4 to 16 fermions held together by a power-law potential

N identical fermions move in the three-dimensional continuum at zero total momentum, with H = Σpᵢ²/2m + Σv(rᵢⱼ) over all pairs and v(r) = r³. Units are ħ = m = 1. All have the same spin. Bound the bottom E of the spectrum for N = 4, 5, 7 and 16.

Bounds are rounded outwards (lower ones down, upper ones up), with each boson energy in the summary rounded up. Gaps come from the printed numbers.

Pairs. At zero total momentum H is the sum over pairs of ap² + v with a = 2/N (Hall–Post), so an even pair is above that operator's lowest even level, and an odd pair above its lowest odd one. Here every pair is odd.
Stars. H is also half the sum, over each choice of a central particle, of the others moving independently around it in ap² + v with a = 1/(N − 1) (Lévy-Leblond). They must fill its levels by Pauli's rule. Let Fₙ be the sum of the lowest n states; labels such as 1p count the levels within a partial wave. A spin state with n particles then contributes [(N − n)Fₙ + nFₙ₋₁]/2.
Upper bounds come from determinants of oscillator orbitals, the lowest being exp(−r²/2s), filled in the order x, y, z, xx, xy, xz, yy, …. With Q quanta, their internal kinetic energy is (Q + (3/2)(N − 1))/2s, and their potential energy is a sum of Talmi integrals Iₖ, the means of v in the densities r²ᵏ exp(−r²/2s). As v is convex in r², any tangent α + λr² lies below it, and that solvable problem bounds E from the same side (envelope theory).

N = 4. At a = 1/2 the even and odd levels are at least 2.276 and 4.085. So E ≥ 6 × 4.085 ≥ 24.51. At a = 1/3 the lowest states are at or above 1.784 (1s) and 3.202 (1p ×3), so E ≥ 2 F₃ = 2 × 8.188 ≥ 16.37. The determinant has Q = 3 and ⟨H⟩ = 3.75/s + 6I₁. At s = 0.254, I₀, I₁, … ≈ 0.81711, 1.6342, so ⟨H⟩ ≈ 14.76 + 9.81 and E ≤ 24.57. The tangent at r = 1.16 has α ≈ −0.7804 and λ ≈ 1.740, so E ≥ 6α + 7.5√(8λ) ≥ 23.29.

N = 5. At a = 2/5 the even and odd levels are at least 1.991 and 3.573. So E ≥ 10 × 3.573 ≥ 35.73. At a = 1/4 the lowest states are at or above 1.501 (1s) and 2.695 (1p ×3), so E ≥ 2.5 F₄ = 2.5 × 9.586 ≥ 23.96. The determinant has Q = 5 and ⟨H⟩ = 5.5/s + (81/8)I₁ − (11/4)I₂ + (21/8)I₃. At s = 0.227, I₀, I₁, … ≈ 0.6903, 1.381, 2.209, 3.156, so ⟨H⟩ ≈ 24.23 + 16.19 and E ≤ 40.42. The tangent at r = 1.15 has α ≈ −0.7604 and λ ≈ 1.725, so E ≥ 10α + 11√(10λ) ≥ 38.08.

N = 7. At a = 2/7 the even and odd levels are at least 1.627 and 2.919. So E ≥ 21 × 2.919 ≥ 61.29. At a = 1/6 the lowest states are at or above 1.177 (1s), 2.113 (1p ×3) and 3.122 (1d ×5), so E ≥ 3.5 F₆ = 3.5 × 13.760 ≥ 48.16. The determinant has Q = 9 and ⟨H⟩ = 9/s + (157/8)I₁ − (31/4)I₂ + (73/8)I₃. At s = 0.195, I₀, I₁, … ≈ 0.549645, 1.09929, 1.75886, 2.51266, so ⟨H⟩ ≈ 46.154 + 30.870 and E ≤ 77.03. The tangent at r = 1.11 has α ≈ −0.6838 and λ ≈ 1.665, so E ≥ 21α + 18√(14λ) ≥ 72.54.

N = 16. At a = 1/8 the even and odd levels are at least 0.990 and 1.778. So E ≥ 120 × 1.778 ≥ 213.3. At a = 1/15 the lowest states are at or above 0.679 (1s), 1.219 (1p ×3), 1.801 (1d ×5), 1.875 (2s) and 2.417 (1f ×7), so E ≥ 8 F₁₅ = 8 × 27.301 ≥ 218.4. The determinant has Q = 33 and ⟨H⟩ = 27.75/s + (3293/32)I₁ − (793/8)I₂ + (2459/16)I₃ − (685/8)I₄ + (1541/32)I₅. At s = 0.134, I₀, I₁, … ≈ 0.31310, 0.62621, 1.0019, 1.4313, 1.9084, 2.4289, so ⟨H⟩ ≈ 207.1 + 138.7 and E ≤ 345.8. The tangent at r = 1.03 has α ≈ −0.5464 and λ ≈ 1.545, so E ≥ 120α + 55.5√(32λ) ≥ 324.6.

Summary. The first bound puts every pair in the even level. The gap is between the best lower bound and the upper one, relative to the trial state's kinetic energy.
N | no Pauli rule | parity | stars | envelope | upper bound | gap
4 | 13.65 | 24.51 | 16.37 | 23.29 | 24.57 | 0.41% (parity)
5 | 19.91 | 35.73 | 23.96 | 38.08 | 40.42 | 9.7% (envelope)
7 | 34.16 | 61.29 | 48.16 | 72.54 | 77.03 | 9.7% (envelope)
16 | 118.8 | 213.3 | 218.4 | 324.6 | 345.8 | 10% (envelope)
Subtracting the energy of a Gaussian state of as many bosons proves that antisymmetry costs at least 24.51 − 13.71 = 10.80 for N = 4, 38.08 − 19.98 = 18.10 for N = 5, 72.54 − 34.29 = 38.25 for N = 7 and 324.6 − 119.4 = 205.2 for N = 16.